Delsarte–Yudin bounds for 46 particles on the sphere S³ with the long-range repulsion −√r

N = 46 classical particles lie on the unit sphere in ℝ⁴, and r is the chord between two. The energy E sums −√r over all 1035 pairs, and E₀ is its minimum.

Bounds are rounded outwards (lower ones down, upper ones up). Gaps come from the printed bounds.

With t = x·y = 1 − r²/2, a pair has f(t) = −(2 − 2t)^(1/4). The zonal polynomials of S³ are P₁ = t, P₂ = (4t² − 1)/3, P₃ = 2t³ − t, P₄ = (16t⁴ − 12t² + 1)/5, P₅ = (16t⁵ − 16t³ + 3t)/3, P₆ = (64t⁶ − 80t⁴ + 24t² − 1)/7, P₇ = 16t⁷ − 24t⁵ + 10t³ − t, … By the addition theorem, each structure factor S_k = 1 + (1/23) Σ_pairs P_k(t) is a sum of squares. For h = Σ c_k P_k,
E = 1058 c₀ − 23 h(1) + Σ_pairs (f − h) + 23 Σ_(k≥1) c_k S_k,
so E₀ ≥ 1058 c₀ − 23 h(1) if h ≤ f and c₁, c₂, … ≥ 0.

Where should h touch f? The uniform moments are ⟨t^j⟩ = 0, 1/4, 0, 1/8, 0, 5/64, 0, 7/128, … If S₁ to S_m vanished, a particle's 45 partners would have Σ t^j = 46⟨t^j⟩ − 1 = −1, 21/2, −1, 19/4, −1, 83/32, −1, 97/64, … up to j = m. Rule m, the Gauss or Radau quadrature for these sums, puts w partners at each root t of a polynomial. As f's derivatives are nonnegative, its Hermite interpolant there is an h ≤ f. Each has c_k ≥ 0, and proves E₀ ≥ 23 Σ w f. The last column is the rule's own 1 + Σ w P_(m+1)(t), which no real configuration can make negative. All entries are calculated from the unrounded t and w.
m | polynomial | t (w) | f(t) | lower bound | S_(m+1)
1 | 45t + 1 | −0.022 (45) | −1.196 | −1237.7 | −14
2 | (t + 1)(88t − 19) | −1 (8.81), 0.216 (36.19) | −1.414, −1.119 | −1218.1 | −15
3 | 82t² + 6t − 19 | −0.519 (21.83), 0.446 (23.17) | −1.320, −1.026 | −1209.63 | −7.2
4 | (t + 1)(114t² − 26t − 19) | −1 (3.04), −0.310 (24.22), 0.538 (17.74) | −1.414, −1.272, −0.9805 | −1207.63 | −7.0
5 | 32t³ + 6t² − 14t − 1 | −0.729 (10.32), −0.070 (21.55), 0.612 (13.13) | −1.364, −1.210, −0.9389 | −1206.669 | −3.3
6 | (t + 1)(208t³ − 18t² − 78t + 3) | −1 (1.27), −0.590 (13.1), 0.038 (19.25), 0.638 (11.38) | −1.414, −1.335, −1.178, −0.9221 | −1206.4495 | −1.7
7 | 128t⁴ + 80t³ − 66t² − 30t + 3 | −0.873 (3.7), −0.484 (12.92), 0.086 (17.57), 0.647 (10.81) | −1.391, −1.313, −1.163, −0.9170 | −1206.4070 | 2.9
At m = 8, the rule has a root outside (−1, 1). Rule 7 has S₉ = 5.4, S₁₀ = −1.5, S₁₁ = −1.4, S₁₂ = 1.8, S₁₃ = 0.60.

For an explicit h of degree 6, round the nodes to −1, −0.6, −0.6, 0.05, 0.05, 0.65, 0.65 (doubled where h is tangent). Calculated unrounded and shown to 7 decimals, f's divided differences are
order 0: −1.4142136, −1.3374806, −1.3374806, −1.1740549, −1.1740549, −0.9146912, −0.9146912
order 1: 0.1918324, 0.2089813, 0.2514242, 0.3089618, 0.4322728, 0.6533509
order 2: 0.0428724, 0.0652967, 0.0885194, 0.2055183, 0.3684635
order 3: 0.0213565, 0.0357273, 0.0935991, 0.2715754
order 4: 0.0136865, 0.0462974, 0.142381
order 5: 0.0197642, 0.0768669
order 6: 0.0346077
h = −1.4142136 + 0.1918324(t + 1) + 0.0428724(t + 1)(t + 0.6) + 0.0213565(t + 1)(t + 0.6)² + 0.0136865(t + 1)(t + 0.6)²(t − 0.05) + 0.0197642(t + 1)(t + 0.6)²(t − 0.05)² + 0.0346077(t + 1)(t + 0.6)²(t − 0.05)²(t − 0.65)
= −1.1892182 + 0.2977227t + 0.108019t² + 0.0543667t³ + 0.0544127t⁴ + 0.0699453t⁵ + 0.0346077t⁶
= −1.1527082 + 0.346764 P₁ + 0.1262215 P₂ + 0.062156 P₃ + 0.0305226 P₄ + 0.0131147 P₅ + 0.0037852 P₆.
Here f − h = (t + 1)(t + 0.6)²(t − 0.05)²(t − 0.65)² f⁽⁷⁾(ξ)/5040 ≥ 0, h(1) = −0.5701442 and E₀ ≥ −1206.452.

Rule 7 violates S₁₀ ≥ 0. Linear programs go further, with h ≤ f proved in interval arithmetic.
degree | k > 7 held at S_k ≈ 0 | nearest shells t (w) with w ≥ 0.01, uncertified | lower bound | next S_k ≤ −0.002 (k ≤ 24) | seconds
10 | 10 | −0.461 (12.37), 0.091 (17.29), 0.647 (10.76) | −1206.4050 | S₁₁ = −2.8 | 0.07
11 | 10, 11 | −0.283 (7.48), 0.116 (15.55), 0.649 (10.62) | −1206.3996 | S₁₂ = −1.3 | 0.06
12 | 10, 11, 12 | −0.168 (7.5), 0.138 (13.58), 0.65 (10.53) | −1206.3970 | S₁₃ = −0.37 | 0.07
13 | 10, 11, 12, 13 | −0.144 (7.66), 0.144 (13.03), 0.65 (10.51) | −1206.3967 | S₁₆ = −0.35 | 0.07
24 | 10, 11, 12, 13, 16, 19, 20 | −0.139 (7.62), 0.144 (12.95), 0.65 (10.51) | −1206.3966 | – | 0.1

The best of 1000 numerical descents has, numerically, 12 kinds of site, with t from −1 to 0.750. Its verified energy gives −1206.3966 ≤ E₀ ≤ −1206.3523. Random positions average −1190.89, so the correlation energy (the amount that the upper bound saves) is 15.46. Relative to the correlation energy, the gap is 203% at degree 1, 76% at 2, 21% at 3, 8.3% at 4, 2.0% at 5, 0.63% at 6, 0.35% at 7, 0.34% at 10, 0.31% at 11, 0.29% at 12, 0.29% at 13 and 0.29% at 24.

Of the remaining gap of 0.0443, Σ (f − h) supplies 45.2% (all shares are uncertified, and from unrounded values). Here the trial's pairs are assigned to the relaxed optimum's nearest shell in t:
r | partners, relaxed | partners, trial | share of gap
0.837 | 10.5 | 10.87 | 39.6%
1.308 | 12.9 | 10.78 | 5.4%
1.510 | 7.62 | 10.52 | 0.2%
1.742 | 6.48 | 2.35 | under 0.1%
1.782 | 4.24 | 8.52 | under 0.1%
1.912 | 2.18 | 0.96 | under 0.1%
1.978 | 0.94 | 0 | 0%
2.000 | 0.078 | 1 | under 0.1%
The S_k supply 54.8%, with 9.1% from those that the next table leaves out. Forbidding P_k at degree 24 adds the last column to the relative gap. A 0 means zero within the solvers' tolerance.
k | c_k | relaxed S_k | trial S_k | share of gap | loss
1 | 0.348 | 0 | 0 | 0% | 1200%
2 | 0.128 | 0 | 2.4×10⁻⁵ | 0.2% | 169%
4 | 0.0328 | 0 | 0.0050 | 8.5% | 18%
5 | 0.0153 | 0 | 0.00043 | 0.3% | 6.9%
6 | 0.00581 | 0 | 0.044 | 13.3% | 1.4%
7 | 0.00138 | 0 | 0.030 | 2.2% | 0.21%
8 | 0 | 3.7 | 4.9 | 0% | 0
9 | 0 | 3.1 | 0.10 | 0% | 0
10 | 0.000263 | 0 | 1.6 | 21.2% | 0.030%

No slack term can exceed the gap, so a ground state has every r ≥ 0.37 (by interval bounds on the last f − h; the trial's least is 0.707) and S₁ ≤ 0.0443/(23c₁) ≤ 0.0056, or |Σx| ≤ 0.51.